Temple's inequality for a cosh-type well in three-dimensional hyperbolic space

(a) A particle in three-dimensional hyperbolic space of curvature −1 has H = −∇² + V with V = 2 cosh⁴r + cosh²r (ħ²/2m = 1), where r is the distance from a fixed point. E₀ is its lowest energy. Enclose E₀ from the mean and variance of H in simple states, with a proved bound on the next level.
(b) As in (a), with V = 2 cosh⁴r + 2 cosh²r.

Bounds are rounded outwards (lower ones down, upper ones up), and energy variances are rounded up. Gaps and percentages come from the rounded numbers as printed.

(a) The ground state has no node, so work among radial states. Here ∇²ψ = ψ″ + 2ψ′ coth r, with weight sinh²r. Put y = sech²r ∈ (0, 1], so that y′ = −2y tanh r, tanh²r = 1 − y and V = 2/y² + 1/y.

Let E₁ be the next level in this sector. The Pöschl–Teller potential V₀ = −42y has levels eₙ = 1 − (5 − 2n)² for n < 5/2, and a continuum from 1. Since
  y²(V − V₀ − 61/2) = 2 + y − 61y²/2 + 42y³ = (y − 1/2)²(7/2 + 42y) + 8(y − 3/8)² ≥ 0
min–max gives E₁ ≥ −8 + 61/2 = 45/2.

If E₁ ≥ ρ, then (H − E₀)(H − ρ) ≥ 0, so a state of mean energy η < ρ and variance σ² gives Temple's bounds η − σ²/(ρ − η) ≤ E₀ ≤ η. Take ρ = 45/2.

For ψ = φ = sech⁶r, (H + 24)ψ = (2/y² + 1/y + 42y)φ. Averaging over the normalized φ², ⟨yⁿ⁺¹⟩/⟨yⁿ⟩ = 2(n + 5)/(2n + 13), so ⟨1/y⁴⟩ = 1155/128, ⟨1/y³⟩ = 231/64, ⟨1/y²⟩ = 33/16, ⟨1/y⟩ = 11/8, ⟨y⟩ = 10/13 and ⟨y²⟩ = 8/13. Then
  (ψ, (H + 24)ψ) = ⟨2/y² + 1/y + 42y⟩ = 33/8 + 11/8 + 420/13 = 983/26
  ‖(H + 24)ψ‖² = ⟨4/y⁴ + 4/y³ + 1/y² + 168/y + 84 + 1764y²⟩ = 1155/32 + 231/16 + 33/16 + 231 + 84 + 14112/13 = 604503/416
so η = −24 + 983/26 = 359/26 and σ² = 604503/416 − (983/26)² < 23.8. Thus E₀ ≥ 359/26 − 23.8/(45/2 − 359/26) > 11.06.

So 11.06 ≤ E₀ ≤ 13.81, a gap of 28% of the zero-point energy (10.0). Numerically (uncertified) E₀ ≈ 13.042. On the same scale the lower bound misses it by 20%, and the upper by 7.7%. With the numerical E₁ ≈ 30.02 for ρ, this state would give about 12.340 (uncertified).

(b) Put y = sech²r ∈ (0, 1], so that y′ = −2y tanh r, tanh²r = 1 − y and V = 2/y² + 2/y.

The Pöschl–Teller potential V₀ = −42y has levels eₙ = 1 − (5 − 2n)² for n < 5/2, and a continuum from 1. Since
  y²(V − V₀ − 263/8) = 2 + 2y − 263y²/8 + 42y³ = (y − 1/2)²(6 + 42y) + (25/8)(y − 2/5)² ≥ 0
min–max gives E₁ ≥ −8 + 263/8 = 199/8.

Take ρ = 199/8.

For ψ = φ = sech⁶r, (H + 24)ψ = (2/y² + 2/y + 42y)φ. Averaging over the normalized φ², ⟨yⁿ⁺¹⟩/⟨yⁿ⟩ = 2(n + 5)/(2n + 13), so ⟨1/y⁴⟩ = 1155/128, ⟨1/y³⟩ = 231/64, ⟨1/y²⟩ = 33/16, ⟨1/y⟩ = 11/8, ⟨y⟩ = 10/13 and ⟨y²⟩ = 8/13. Then
  (ψ, (H + 24)ψ) = ⟨2/y² + 2/y + 42y⟩ = 33/8 + 11/4 + 420/13 = 4075/104
  ‖(H + 24)ψ‖² = ⟨4/y⁴ + 8/y³ + 4/y² + 168/y + 168 + 1764y²⟩ = 1155/32 + 231/8 + 33/4 + 231 + 168 + 14112/13 = 648027/416
so η = −24 + 4075/104 = 1579/104 and σ² = 648027/416 − (4075/104)² < 22.5. Thus E₀ ≥ 1579/104 − 22.5/(199/8 − 1579/104) = 9363/728 > 12.86.

For ψ = (1 − y/2)φ with φ = sech⁷r, (H − 15)ψ = (2/y² + 1/y − 51 + 95y − 45y²)φ. Averaging over the normalized φ², ⟨yⁿ⁺¹⟩/⟨yⁿ⟩ = 2(n + 6)/(2n + 15), so ⟨1/y⁴⟩ = 3003/640, ⟨1/y³⟩ = 429/160, ⟨1/y²⟩ = 143/80, ⟨1/y⟩ = 13/10, ⟨y⟩ = 4/5, ⟨y²⟩ = 56/85, ⟨y³⟩ = 896/1615 and ⟨y⁴⟩ = 768/1615. Then
  ‖ψ‖² = ⟨1 − y + y²/4⟩ = 1 − 4/5 + 14/85 = 31/85
  (ψ, (H − 15)ψ) = ⟨2/y² − 103/2 + 241y/2 − 185y²/2 + 45y³/2⟩ = 143/40 − 103/2 + 482/5 − 1036/17 + 4032/323 = 217/12920
  ‖(H − 15)ψ‖² = ⟨4/y⁴ + 4/y³ − 203/y² + 278/y + 2611 − 9780y + 13615y² − 8550y³ + 2025y⁴⟩ = 3003/160 + 429/40 − 29029/80 + 1807/5 + 2611 − 7824 + 152488/17 − 80640/17 + 311040/323 = 45027/10336
so η = 15 + (217/12920)/(31/85) = 2287/152 and σ² = (45027/10336)/(31/85) − (7/152)² < 12. Thus E₀ ≥ 2287/152 − 12/(199/8 − 2287/152) > 13.82.

So 13.82 ≤ E₀ ≤ 15.05, a gap of 12% of the zero-point energy (10.5). Numerically (uncertified) E₀ ≈ 14.540. On the same scale the lower bounds 12.86 and 13.82 miss it by 16% and 6.9%, and the upper bounds 15.19 and 15.05 by 6.2% and 4.9%. With the numerical E₁ ≈ 32.02 for ρ, the last state would give about 14.339 (uncertified).